Is there a gap in a qutrit chain with the moves 01 ↔ 10 and 12 ↔ 21?

Each site of an infinite chain has the states |0⟩, |1⟩, |2⟩, and H = Σhᵢ, where hᵢ acts on 2 consecutive sites as 3P₁ + 2P₂ + (1/2)P₃, with orthogonal projectors on
P₁: |01⟩ − 2|10⟩
P₂: 2|12⟩ + |21⟩
P₃: the span of |02⟩, |20⟩, |22⟩
Bound Δ, the infimum of the positive spectrum over all finite defects and domain walls between zero-energy states.

All bounds are rounded outwards (lower ones down, upper ones up). The percentage width comes from the printed bounds.

The moves conserve the counts N(1) and N(2). Up to period 3, the repeating patterns on which no term acts are 0 and 1.

Upper bounds. H maps a finite defect in such patterns only to other shapes and positions of it, and any positive level among these is at least Δ (z is the Bloch phase per step, tried at ±1). A search of hundreds of defects for low levels gave these examples:
- …000 1 000… only hops, in steps of 1. On it 5H = 15 − 6z − 6z⁻¹. At z = 1 this is 3/5.
- …111 2 111… only hops, in steps of 1. On it 5H = 10 + 4z + 4z⁻¹. At z = −1 this is 2/5.
- …000 2 111… reaches more than 1000 shapes. Keeping 3, 10, 40, 200, 1000 of them, always adding the narrowest neighbour (widths up to 3, 5, 7, 9, 11), and minimizing ⟨H²⟩/⟨H⟩, which ignores zero modes, gives Δ ≤ 0.774, 0.479, 0.355, 0.3259, 0.3203.

On 3 sites, h₁+h₂ splits the strings on which it acts into connected classes:
001 010 100 (and 1 more with this spectrum): [[3,−6,0], [−6,15,−6], [0,−6,12]]/5, eigenvalues 0, 9/5, 21/5
002 (and 1 more with this spectrum): 1/2
012 021 102: [[22,8,−12], [8,9,0], [−12,0,29]]/10, characteristic polynomial 100x³ − 600x² + 889x − 259, eigenvalues 0.385, 1.73, 3.88
020 (and 4 more with this spectrum): 1
112 121 211: [[8,4,0], [4,10,4], [0,4,2]]/5, eigenvalues 0, 6/5, 14/5
120 201 210: [[21,0,8], [0,11,−12], [8,−12,28]]/10, characteristic polynomial 100x³ − 600x² + 919x − 274, eigenvalues 0.392, 1.87, 3.74
122 212 221: [[21,8,0], [8,20,8], [0,8,9]]/10, characteristic polynomial 100x³ − 500x² + 661x − 186, eigenvalues 0.385, 1.61, 3.01

A short certificate, checked exactly, is M = {h₁,h₂} + ΣᵢΣ_P aᵢ(P) g(P) Pᵢ ≥ 0, where h = Σg(P) P:
projector | g | a₁, a₂ | g − Σa
P₁ | 3 | 1, 37/22 | 7/22
P₂ | 2 | 32/55, 11/10 | 7/22
P₃ | 1/2 | 2/11, 0 | 7/22
The anticommutators have total weight 1 at distance 1, as in H², and farther terms commute and have products ≥ 0. So the translates of M add up to at most H² − (7/22)H, and Δ ≥ 7/22. On each class of connected states on which a term acts, M is
001 010 100 (and 1 more with this spectrum): [[555,−1506,792], [−1506,4134,−2244], [792,−2244,1320]]/550, eigenvalues 0, 0.170, 10.8
002: 0
012 021 102: [[1177,484,−1023], [484,256,−264], [−1023,−264,1320]]/275, characteristic polynomial x(6875x² − 68825x + 76581), eigenvalues 0, 1.28, 8.74
020 (and 4 more with this spectrum): 13/22
112 121 211: [[484,594,176], [594,729,216], [176,216,64]]/275, eigenvalues 0 (×2), 4.64
120 201 210: [[1392,−528,1532], [−528,935,−1704], [1532,−1704,3404]]/550, eigenvalues 0.000892, 1.34, 9.07
122 212 221: [[696,590,176], [590,900,440], [176,440,256]]/275, characteristic polynomial x(3025x² − 20372x + 18492), eigenvalues 0, 1.08, 5.65
200: 1/11

Lower bounds. Let εₘ be the least nonzero level of m consecutive terms with open ends. Terms more than 1 apart commute, so their products are ≥ 0, and ‖h‖ ≤ 3. Squaring the block and adding its translates, as Knabe did, then gives Δ ≥ (mεₘ − 3)/(m − 1), which no length below makes positive. Gosset and Mozgunov's weights j(m + 1 − j) on the terms give (ε₇ − 1/4) at m = 7. More flexibly, a semidefinite program makes Σᵢⱼhᵢhⱼ/(m − |i − j|) − γΣhᵢ/m + Y⊗1 − 1⊗Y ≥ 0 on the block, where Y acts on the excited states of m − 1 terms, within each class of strings that they connect. Over all translates Y cancels and only distant products are missing, so H² ≥ γH and Δ ≥ γ.
m | largest matrix | εₘ ≥ | in the class of | Gosset–Mozgunov | unknowns in Y | γ | seconds
2 | 3 | 0.3847 | 122 | none | 5 | 0.3181 | 0.05
3 | 6 | 0.3466 | 1122 | none | 34 | 0.3181 | 0.1
4 | 10 | 0.3314 | 11122 | none | 181 | 0.3181 | 0.3
5 | 20 | 0.3246 | 111122 | none | 926 | 0.3181 | 1
6 | 35 | 0.3214 | 1111122 | none | – | not run | 0.3
7 | 70 | 0.3198 | 11111122 | 0.0698 | – | not run | 0.7

What mattered at m = 5. Each version of that inequality is limited by a worst block state (uncertified), whose products at distance 0, 1, … add up to about the best γ, in units of its energy. With Y = 0 it has 42, 25, 19, 11, 3% of its energy on successive terms, whereas Y forces equal shares.
version | % of its energy in the leading parts of h | products by distance | γ
Y = 0 | P₃: 52, P₂: 48, the rest: <1 | 1.220, −1.059, 0.0002, ≈0, ≈0 | 0.160
no products beyond distance 1 | P₃: 74, P₂: 26 | 0.890, −0.571 | 0.3181
full | P₃: 74, P₂: 26 | 0.890, −0.571, ≈0, ≈0, ≈0 | 0.3181

So 7/22 ≤ Δ ≤ 0.3203, a width of 0.66% of the upper bound.